Cutting an open sawtooth chain of 4 triangles into fragments: lower bounds in the Hubbard model

The nine sites have one orbital each, and the 12 bonds are 1–2–3–4–5, 1–6, 2–6, 2–7, 3–7, 3–8, 4–8, 4–9 and 5–9. The Hamiltonian is H = −t Σ hᵢⱼ + U Σ nᵢ↑nᵢ↓, where hᵢⱼ = Σσ (c†ᵢσ cⱼσ + h.c.) hops along a bond. Here t = 1 and U = 6, so energies are in units of t.

We bound E₀, the lowest energy of this finite lattice model with eight electrons, using interacting pieces of at most five sites.

Bounds are rounded outwards (lower ones down, upper ones up, after a tiny safety margin that can shift even round values), unless marked “about”. Gaps and percentages come from the printed numbers.

From above, the best determinant found, which breaks spin symmetry with |n↑ − n↓| up to 0.86, gives −4.942 and a Lanczos vector of spin 0 over 15,876 determinants gives E₀ ≤ −6.832, with a hopping energy of −9.79. For a lower bound, put xᵢ = nᵢ − 1 and qᵢ = xᵢ²/2. Since Σxᵢ = −1, the on-site terms equal 6Σqᵢ − 3, and any multiple μ(Σxᵢ + 1) can be subtracted. If H is cut into pieces, E₀ is at least the sum of their lowest eigenvalues, each taken over all electron numbers N and spins S (Anderson's bound).

Start with the bonds. Each term is shared equally among those of the 12 pieces that contain it. Here μ = −3. Like pieces share a row.

piece | how many | N, S | energy ≥
−h₁₂ + 3q₁ + (3/2)q₂ + (3/2)x₁ + (3/4)x₂ | 8 | 2, 0 | −1.21222
−h₁₆ + 3(q₁ + q₆) + (3/2)(x₁ + x₆) | 2 | 1, 1/2 or 2, 0 | −1.00001
−h₂₃ + (3/2)(q₂ + q₃) + (3/4)(x₂ + x₃) | 2 | 2, 0 | −1.38601

So E₀ ≥ −8×1.21222 − 2×1.00001 − 2×1.38601 = −14.46980. The pieces' ground states disagree: ⟨q₂⟩ is 0.139 in {1, 2} but 0.162 in {2, 3} (the symmetry-averaged trial state has 0.144). Moving a little of a term to the piece where it contributes the higher energy raises the sum.

The next table tunes the shares, then adds a free-electron piece that spans the whole graph (its minimum is −Σ|one-electron levels|), and then lets overlapping pieces trade terms Sᵢ·Sⱼ, xᵢxⱼ and longer hops that cancel in the sum. Each entry has its own tuned μ. A piece that lies inside a larger one is dropped.

pieces | how many | sites in each | equal | tuned | free piece | trades | gap/hopping energy | seconds
bonds | 12 | 2 | −14.470 | −14.198 | −10.558 | −10.558 | 38% | 0.5
stars (a site and its neighbours) | 3 | 5 | −7.207 | −6.934 | −6.934 | −6.916 | 0.86% | 1.9
connected triples | 16 | 3 | −10.836 | −7.576 | −7.516 | −7.502 | 6.8% | 1.5
triangles | 4 | 3 | −7.790 | −7.588 | −7.516 | −7.516 | 7.0% | 0.3
connected sets of four | 20 | 4 | −10.077 | −7.171 | −7.170 | −7.154 | 3.3% | 3.2

For the stars, the three steps remove 73%, 0% and 5% of the equal shares' gap. Without the free piece, the tuned bonds do worse than simply dropping U, which gives about −13.18.

Here is a whole certificate on the stars, with the shares from the column “trades” rounded. Here μ = −0.25, which leaves a constant of −2.75. One piece is left with no terms. Copies are images under the symmetries of H. A piece's slack is its mean in the symmetry-averaged trial state less its bound.

piece | copies | N, S | energy ≥ | slack
−(h₁₂ + h₁₆ + h₂₆) − 0.5h₂₃ − 0.61h₂₇ − 0.31h₃₇ + 6(q₁ + q₆) + 4.77q₂ + 0.8q₃ + 2.83q₇ + 0.25(x₁ + x₆) + 0.3x₂ − 0.17x₃ + 0.12x₇ − 0.05x₂x₃ + 0.27x₂x₇ − 0.01x₃x₇ + 0.25S₂·S₃ + 0.22S₂·S₇ + 0.46S₃·S₇ | 2 | 5, 1/2 | −1.696 | 0.021
−0.5(h₂₃ + h₃₄) − 0.39(h₂₇ + h₄₈) − 0.69(h₃₇ + h₃₈) + 1.23(q₂ + q₄) + 4.4q₃ + 3.17(q₇ + q₈) − 0.05(x₂ + x₄) + 0.59x₃ + 0.13(x₇ + x₈) + 0.05(x₂x₃ + x₃x₄) − 0.27(x₂x₇ + x₄x₈) + 0.01(x₃x₇ + x₃x₈) − 0.25(S₂·S₃ + S₃·S₄) − 0.22(S₂·S₇ + S₄·S₈) − 0.46(S₃·S₇ + S₃·S₈) | 1 | 4, 0 | −0.783 | 0.051

So E₀ ≥ −2.75 − 2×1.696 − 0.783 = −6.925. The slacks of all copies add up to 0.093, which is this certificate's gap, and 55% of that lies in the piece on {2, 3, 4, 7, 8}. The best entry in the table of all the cuts gives −6.916 ≤ E₀ ≤ −6.832.